Stark shift of dichloroborane at 100 kV/cm

Treat dichloroborane (SMILES ClBCl) as a rigid rotor with principal axes a, b and c, ignoring nuclear spin. Its calculated dipole (B3LYP/def2-TZVPPD) is 0.5 D along the b axis. With no angular momentum about the field, a state is a function of the field's direction n = (x, y, z) in the frame (a, b, c). In GHz, with its rounded rotational constants, a coupling of 0.5034 per D·kV/cm and L = −i n×∇ on the unit sphere,

H = 47.3 L_x² + 3.14 L_y² + 2.95 L_z² − 25.2y.

Bound its lowest eigenvalue E, and how well 100 kV/cm orients the dipole. All claims are about this model, not about experiment.

Bounds, including derived ones and any figure marked "at least", are rounded outwards (lower ones down, upper ones up). Gaps and percentages come from the printed bounds.

The field term alone gives E ≥ −25.2. To use the kinetic energy, take Barta's bound E ≥ min Hψ/ψ with ψ = exp(k·n). The linear part of this local energy is (50.25k_y − 25.2)y, when k_x = k_z = 0, and the rest is −47.3(n×k)_x² − 3.14(n×k)_y² − 2.95(n×k)_z². Cancelling the linear part, with k ≈ (0, 0.501, 0), proves E ≥ −11.90. The better choice k = (0, 0.37, 0) has

Hψ/ψ ≈ −6.608y − 0.404x² − 6.475z².

Add 6.48(x² + y² + z² − 1), which is zero, and complete the squares:

6.076x² + 6.48(y − 0.5098)² + 0.00463z² − 8.164.

Done in exact fractions, this gives E ≥ −8.17.

From above, k = (0, 0.47, 0) has |⟨n⟩| = coth 2|k| − 1/(2|k|) = 0.29630, with |k| = 0.47000, and energy (0.29630/0.47000)(25.125·0.47² − 25.2·0.47). Hence E ≤ −3.96.

For a convergent ladder, keep the spherical harmonics up to J, and within the rest replace the field term by its minimum, −25.2. That lowers H and leaves only shell J + 1 coupled; higher shells lie above 2.95(J + 2)(J + 3) − 25.2. At J = 0 the coupled levels solve E = −25.2²/[3(25.05 − E)], the rest of shell 1 lies at −19.11 and 25.24, and the bound is the least of all these.

J | lower | Ritz (upper) | gap/|E| | time
0 | −20 | 0 | 488% | 5 ms
1 | −8.3 | −3.9 | 107% | 5 ms
2 | −4.101 | −4.086 | 0.37% | 5 ms
3 | −4.09666 | −4.09641 | 0.0061% | 7 ms
4 | −4.0965750 | −4.0965729 | 5.1×10⁻⁵% | 7 ms
5 | −4.0965746 | −4.0965745 | 2.4×10⁻⁶% | 9 ms

So the exponentials miss E by 99% from below and 3.3% from above, and the ladder passes them at J = 2 and J = 2. Second-order perturbation theory, −(25.2²/50.25)/3 = −4.213, is too low by at least 0.11. Harmonic libration about the field, with quanta 12.19 and 48.83, gives half their sum less 25.2, or 5.31, too high by at least 9.4.

E is concave in the field, and its slope against the relative field is −25.2⟨cos⟩, for the angle between dipole and field. At 99 and 101 kV/cm it is at least −4.01747 and −4.17638, against at most −4.09657 midway. So (−4.01747 + 4.09657)/0.01 ≤ 25.2⟨cos⟩ ≤ (−4.09657 + 4.17638)/0.01, and for dichloroborane ⟨cos⟩ lies in [0.3138, 0.3168]. The next eigenvalue of this H, 6.09 above E without a field, lies in [3.831415, 3.831416] by the last row's matrices, which is 7.92798 to 7.92800 above it.

Gaps and ratios use the printed bounds unless stated. Intermediate decimals and uncertified values are each rounded from full precision. The comparisons with E use the table's best bounds, which are tighter than the worked exponentials'.